Free energy of the spin-½ XYZ model on the Shastry–Sutherland lattice at T = 16

The infinite Shastry–Sutherland lattice has sites A, B, C and D in each cell (x,y). The bonds are A–B, A–B(−1,0), A–C, A–C(0,−1), A–D(−1,−1), B–C, B–D, B–D(0,−1), C–D, C–D(−1,0) and their translates, where a bare letter means cell 0. Each site has Pauli matrices X, Y, Z, and H is the sum of −XᵢXⱼ + 2 YᵢYⱼ − 4 ZᵢZⱼ over bonds. Bound f = −T ln tr e^(−H/T) per site.

Bounds are rounded outwards (lower ones down, upper ones up). Gaps and their scale Δ come from the printed numbers, and Δ is rounded up.

Cover the lattice with copies of a tile of N sites. The product of their Gibbs states gives Nf ≤ −T ln tr e^(−H_tile/T) + ⟨cut bonds⟩ (Gibbs–Bogoliubov). For a lower bound, put bonds related by H's symmetries in one class, and divide each coupling in the tile by the share of its class that the tiles keep. H is then the mean of that tiling's symmetric images, and as f is concave in H, Nf is at least the scaled tile's free energy.

The tile 1 = A, 2 = B, 3 = C, 4 = D has these levels.
even number of ↓: the characteristic polynomial has the factor E³ + 3E² − 369E + 1805, and the levels are −22.729, −4 − √265, 3 (×2), 5, 5.634, −4 + √265, 14.094
odd number of ↓: −1 − 2√13, −7, 2 − √73, −1, 3 (×2), −1 + 2√13, 2 + √73
With them unrounded, the trace is e^(1.42) + e^(1.27) + e^(0.51) + e^(7/16) + e^(0.41) + … ≈ 20.3055, and the cut bonds average zero, so f ≤ −12.0435. Scaling 1–2, 1–3, 2–3, 2–4, 3–4 by 2 makes the trace e^(2.84) + e^(2.53) + e^(1.03) + e^(7/8) + e^(0.82) + … ≈ 43.232, so f ≥ −15.0664.

These are the bounds from the most compact tiles found, with times that leave out that search.
N | bonds kept | f ≥ | f ≤ | time
4 | 5 of 10 | −15.0664 | −12.0435 | 0.01 s
8 | 12 of 20 | −14.3733 | −12.2154 | 0.03 s

Now order the sites by y, then x, then letter. Give each a shield, a few earlier sites, and let h be its bonds to earlier sites. By strong subadditivity, f is at least the mean over sites of ⟨h⟩ − T[S(site and shield) − S(shield)]. Each term alone is at least −T ln λmax(R), where R is e^(−h/T) traced over the site.
A has the earlier neighbours B(−1,0), C(0,−1), D(−1,−1), and R has eigenvalues 2.087 (×4), 2.222 (×2), 2.680 (×2). Its shield then grows by D(−1,0), D(0,−1).
B has the earlier neighbours A, D(0,−1), and R has eigenvalues 2.000, 2.091, 2.284, 2.332. Its shield then grows by D(−1,0), C(1,−1), D(1,−1).
C has the earlier neighbours B, A, D(−1,0), and R has eigenvalues 2.087 (×4), 2.222 (×2), 2.680 (×2). Its shield then grows by D(1,−1), D(−2,0).
D has the earlier neighbours C, B, and R has eigenvalues 2.000, 2.091, 2.284, 2.332. Its shield then grows by D(1,−1), D(−1,0), C(1,−1).
So −4 ln(2.680 × 2.332 × 2.680 × 2.332) gives f ≥ −14.67. The Markov entropy decomposition instead minimizes that mean over density matrices that agree wherever their images under H's symmetries overlap, with shields grown to k sites. Its gap to the best tiling's f ≤ −12.2154 is given relative to Δ = 2.04, the most that the best lower bound lets f lie below −T ln 2.
k | unknown averages | f ≥ | gap/Δ | time
2 | 48 | −13.6880 | 72% | 0.2 s
3 | 99 | −13.5442 | 65% | 0.2 s
4 | 405 | −13.2160 | 49% | 0.7 s
5 | 1686 | −13.1222 | 44% | 15 s

These are some uncertified averages in the density matrices that attain those bounds.
average | k = 2 | k = 3 | k = 5
⟨XX⟩ on A, B | 0.074 | 0.076 | 0.083
⟨YY⟩ on A, B | −0.093 | −0.097 | −0.106
⟨ZZ⟩ on A, B | 0.489 | 0.469 | 0.387
⟨XX⟩ on A, D(−1,−1) | 0.090 | 0.082 | 0.088
⟨YY⟩ on A, D(−1,−1) | −0.099 | −0.092 | −0.095
⟨ZZ⟩ on A, D(−1,−1) | 0.451 | 0.431 | 0.405
⟨ZZ⟩ on B(−1,0), C(0,−1) | 0.885 | 0.871 | 0.297
⟨ZZ⟩ on B, D(−1,0) | 0.509 | 0.362 | 0.257
⟨ZZ⟩ on A, D(0,−1) | 0.908 | 0.722 | 0.272

With translations as the only lattice symmetry, k = 3 gives −13.6049. For comparison, the high-temperature series −T ln 2 − (105/4)T⁻¹ − 77T⁻² + (319/8)T⁻³ is no bound. It is set beside the bounds on f here.
T | k = 3 ≥ | tiles ≤ | series
64 | −44.891 | −44.617 | −44.790
32 | −23.298 | −22.711 | −23.075
16 | −13.545 | −12.215 | −13.022
8 | −10.664 | −7.891 | −9.952
4 | −10.527 | −6.780 | −13.525